Temple's bound for HeH₃⁴⁺ as an evenly spaced chain

Nuclei 1–4, of charges 1, 1, 1, 2, are fixed on the z axis at 0, 1.2, 2.4 and 3.6. An electron in ℝ³, at distances r₁, …, r₄ from them, has H = −½Δ − 1/r₁ − 1/r₂ − 1/r₃ − 2/r₄ in atomic units. We enclose its ground energy E from a trial function's mean ⟨H⟩ and variance σ².

Bounds are rounded outwards (lower ones down, upper ones up), and gaps come from the printed numbers. Each basis's ⟨H⟩ and Eckart's numerator are rounded up, and ρ and Eckart's denominator down.

The point group is C∞v, and no two sites are equivalent. The distances, which the sums use unrounded, are
site | to 1 | to 2 | to 3 | to 4 | others' charge/distance, summed | ⟨H⟩ in its 1s orbital
1 | 0 | 1.2 | 2.4 | 3.6 | 1.81 | −2.13
2 | 1.2 | 0 | 1.2 | 2.4 | 2.50 | −2.64
3 | 2.4 | 1.2 | 0 | 1.2 | 2.92 | −2.91
4 | 3.6 | 2.4 | 1.2 | 0 | 1.53 | −3.50

The ground state has no node, so the group leaves it unchanged, and all trial functions below are invariant too. If ρ is at most the next level of that symmetry, then ⟨(H−E)(H−ρ)⟩ ≥ 0, so E ≥ ⟨H⟩ − σ²/(ρ − ⟨H⟩) once ⟨H⟩ < ρ. Birman–Schwinger with N Sturmian shells on each of the 4 sites and a bounded tail certifies these floors under the first three such levels:
N | lowest | second | third | time
2 | −4.65 | −3.37 | −2.93 | 20 ms
4 | −3.90 | −2.93 | −2.22 | 20 ms
6 | −3.74 | −2.85 | −2.10 | 30 ms
8 | −3.70 | −2.83 | −2.07 | 40 ms
12 | −3.67 | −2.82 | −2.05 | 0.1 s
20 | −3.661 | −2.813 | −2.043 | 1.0 s
So take ρ = −2.82.

As a first trial function u, add up
e^(−4r₂²);
2e^(−0.5r₃²) + 3e^(−4r₃²);
3e^(−0.5r₄²) + 10e^(−4r₄²).
With T = −½Δ and V = T − H, normalized u has ⟨T⟩ = 1.481, ⟨V⟩ = 4.996, ‖Tu‖² = 8.74, 2⟨Tu,Vu⟩ = 27.17 and ⟨V²⟩ = 34.92. So ⟨H⟩ is in [−3.515, −3.514] and σ² = ‖Hu‖² − ⟨H⟩² ≈ 8.74 − 27.17 + 34.92 − 12.35, from unrounded integrals, is at most 4.14, which gives E ≥ −3.515 − 4.14/0.694 ≥ −9.49.

Now give each site Gaussians with exponents 0.1×2.5ʲ, j = 0–31 for s, 1–10 for p, 1–6 for d and 2–4 for f, and keep their combinations of that symmetry; the interval integrals take 4.7 s. Temple uses the Ritz vector, and Lehmann's bound is Temple's maximized over the basis, which grows in j or in angular momentum, whichever gives the smaller σ². The split is the percentage of σ² within 0.06 of a site, from 0.06 to 0.6, and beyond 0.6 (uncertified).
basis | size | ⟨H⟩ | σ² ≤ | split | Temple | Lehmann | its gap/(−E)
s, j≤3 | 16 | −3.505 | 3.46 | 39/53/8 | −8.56 | −6.23 | 75%
s, j≤6 | 28 | −3.638 | 2.50 | 85/13/2 | −6.70 | −4.83 | 33%
s, j≤10 | 44 | −3.643 | 0.559 | 86/8/6 | −4.33 | −3.98 | 9.2%
s, j≤15 | 64 | −3.643 | 0.129 | 39/34/27 | −3.80 | −3.77 | 3.5%
sp, j≤15 | 104 | −3.6564 | 0.0551 | 91/6/3 | −3.723 | −3.702 | 1.2%
sp, j≤20 | 124 | −3.6564 | 0.0104 | 49/32/19 | −3.669 | −3.668 | 0.32%
spd, j≤20 | 148 | −3.65671 | 0.00525 | 96/2/2 | −3.6630 | −3.6622 | 0.15%
spd, j≤25 | 168 | −3.656717 | 0.000724 | 73/16/11 | −3.65759 | −3.65752 | 0.022%
spd, j≤31 | 192 | −3.656717 | 0.000243 | 19/47/34 | −3.65701 | −3.65697 | 0.0069%
spdf, j≤31 | 204 | −3.6567232 | 9.83×10⁻⁵ | 44/27/29 | −3.656841 | −3.656815 | 0.0025%
In the last row Temple's bound is 9.83×10⁻⁵/0.837 ≈ 0.00012 under ⟨H⟩, and beats the Sturmian floor −3.661.

Raising the top exponent from 9.1×10⁶ to 8.9×10⁸ divides σ² by 7.3 and lifts Temple's bound by 0.0054, while the unrounded ⟨H⟩ moves by less than 10⁻⁹. A missing cusp costs variance in proportion to (charge × ψ)² at the site. The best ψ has |ψ| = 0.028 at {1}, |ψ| = 0.15 at {2}, |ψ| = 0.52 at {3} and |ψ| = 1.4 at {4}, which, counting every site, predicts shares of <1%, <1%, 3% and 96%; within 0.06 of the sites, the row spd, j≤20 has <1%, <1%, 3% and 97%. In the row s, j≤6, Lehmann's vector cuts Temple's error, measured from −3.6567232, 2.6-fold although only 48% of it is the wanted state; 51% is the last row's second Ritz state, at −2.81.

Leaving out some of the 204 functions moves the two unrounded bounds as follows:
left out | ⟨H⟩ rises by | Lehmann falls by
j>10 | 1.9×10⁻⁵ | 0.23
exponents up to 0.25 | 0.00017 | 0.00072
p | 0.0046 | 0.032
d | 0.00022 | 0.0034
f | 5.2×10⁻⁶ | 0.00015
those on {1} | 2.7×10⁻⁵ | 8.3×10⁻⁵
those on {2} | 0.00071 | 0.00070
those on {3} | 0.0089 | 0.027
those on {4} | 0.17 | 0.080

With ρ = −3.37 from N = 2, Temple's last gap would be 0.00034 in place of 0.00012. Lehmann's method with two levels under ρ = −2.05 gives E ≥ −3.656771. Its floor for the second level of this symmetry, with the second Ritz value, puts that level in [−2.810602, −2.810561], which is [0.846121, 0.846210] above E. By Eckart's inequality, at most (⟨H⟩ − E)/(ρ − E) ≤ 4.8×10⁻⁵/0.836 ≤ 5.8×10⁻⁵ of the last Ritz vector's squared norm lies outside the true state. Altogether −3.656771 ≤ E ≤ −3.6567232.